The first gap of a non-separable three-dimensional optical lattice, without searching the zone

An atom in the infinite continuum has H = −(∂x² + 1.5∂y² + 1.5∂z²) + V, of period 2π in each coordinate, with

V = −1.5 C₁ − C₂ − C₃ + 1.5 C₄
C₁ = cos x
C₂ = cos y
C₃ = cos z
C₄ = cos x cos 2y cos z

All quantities are dimensionless, and Eₙ(k) is the nth Bloch level. Bound Δ = min E₂(k) − max E₁(k).

Bounds are rounded outwards (lower ones down, upper ones up). Percentages and bounds on Δ come from the printed numbers.

First compare with separable potentials. For factors in [−1, 1], a product falls short of 1 by at most the sum of their shortfalls, and is at most the mean of their squares. Both bounds are exact at the origin:

−2 + cos x + cos 2y + cos z ≤ C₄ ≤ 1/2 + (1/6) cos 2x + (1/6) cos 4y + (1/6) cos 2z
V ≥ V₋ = −3 − cos y + 1.5 cos 2y + 0.5 cos z
V ≤ V₊ = 0.75 − 1.5 cos x + 0.25 cos 2x − cos y + 0.25 cos 4y − cos z + 0.25 cos 2z

Their bands are sums of one-dimensional bands, whose edges are periodic or antiperiodic levels. Leaving out the constants:

axis | V₋: band 1 starts above | V₋: band 2 starts above | V₊: band 1 ends below
x | 0.000 | 0.250 | −0.635
y | −0.336 | 0.323 | −0.196
z | −0.080 | 0.602 | −0.165

So E₁ ≤ 0.75 − 0.635 − 0.196 − 0.165 = −0.246 and, exciting along x, E₂ ≥ −3 + 0.25 − 0.336 − 0.08 = −3.166. These bounds overlap, so they don't decide whether there is a gap.

Next put walls at x, y, z = ±π. Every Bloch state is allowed by free (Neumann) walls, and every state within hard (Dirichlet) walls obeys any Bloch condition. So at all k, E₂ is at least the second free level N₂, and E₁ at most the first hard level D₁. The box's states separate by parity. Term by term V ≥ −(1.5×1 + 1×1 + 1×1 + 1.5×1) = −5, and subdividing the cell proves V ≥ v = −4.09.

The factor cosⁿ(x/2) vanishes on the walls, and has ⟨−∂x²⟩ = n²/(8n − 4) and ⟨cos hx⟩ = n!²/[(n − h)!(n + h)!]. The product with n = 3, 1 and 2 has kinetic energy 9/20 + 3/8 + 1/2, and ⟨C₁⟩ = 3/4, ⟨C₂⟩ = 1/2, ⟨C₃⟩ = 2/3 and ⟨C₄⟩ = 0. So D₁ ≤ −0.966.

N₂ is the least of the second all-even free level and the other parities' lowest ones.

In large bases of sines and cosines, Ritz's method and a Schur complement, with V ≥ −4.09 on the omitted functions, give:

walls | first function | its energy | lowest level | second level
free | 1 | 0 | [−1.283, −1.282] | [0.551, 0.552]
free | sin(z/2) | 0.875 | [−0.291, −0.290] | –
free | sin(y/2) | 0.875 | [−0.37484, −0.37483] | –
free | sin(x/2) | 1 | [0.033, 0.034] | –
free | sin(y/2) sin(z/2) | 1.75 | [0.859, 0.860] | –
free | sin(x/2) sin(z/2) | 1.875 | [1.103, 1.104] | –
free | sin(x/2) sin(y/2) | 1.875 | [1.090, 1.091] | –
free | sin(x/2) sin(y/2) sin(z/2) | 2.75 | [2.168, 2.169] | –
hard | cos(x/2) cos(y/2) cos(z/2) | −0.75 | [−1.05501, −1.05500] | –

So N₂ ≥ −0.37484, from the sin(y/2) level, D₁ ≤ −1.05500, and Δ ≥ 0.68016. Conversely, E₂ ≤ −0.37483 at k = (0, 1/2, 0) and E₁ ≥ −1.05501 at (1/2, 1/2, 1/2), so Δ ≤ 0.68018. Reflected in the walls, a box's states are Bloch states, and here the walls lose nothing within the precision. Smaller bases, with at least one function for each level, fall short of that upper bound on Δ as follows.

kinetic energy up to | free functions | N₂ ≥ | D₁ ≤ | Δ ≥ | relative shortfall | time
1 | 9 | −3.07 | −0.74 | −2.33 | 443% | 30 ms
2.5 | 23 | −1.91 | −0.74 | −1.17 | 272% | 81 ms
5 | 53 | −0.54 | −1.01 | 0.47 | 31% | 31 ms
10 | 134 | −0.380 | −1.041 | 0.661 | 2.8% | 40 ms
20 | 334 | −0.37497 | −1.05488 | 0.67991 | 0.040% | 63 ms
40 | 874 | −0.37484 | −1.05500 | 0.68016 | 0.0029% | 0.2 s

Moving one pair of walls to 0 and 2π gives N₂ ≥ −1.269 and D₁ ≤ 0.212 for x; N₂ ≥ −1.177 and D₁ ≤ −0.299 for y; N₂ ≥ −1.181 and D₁ ≤ −0.202 for z. Each of these fails to separate the bands.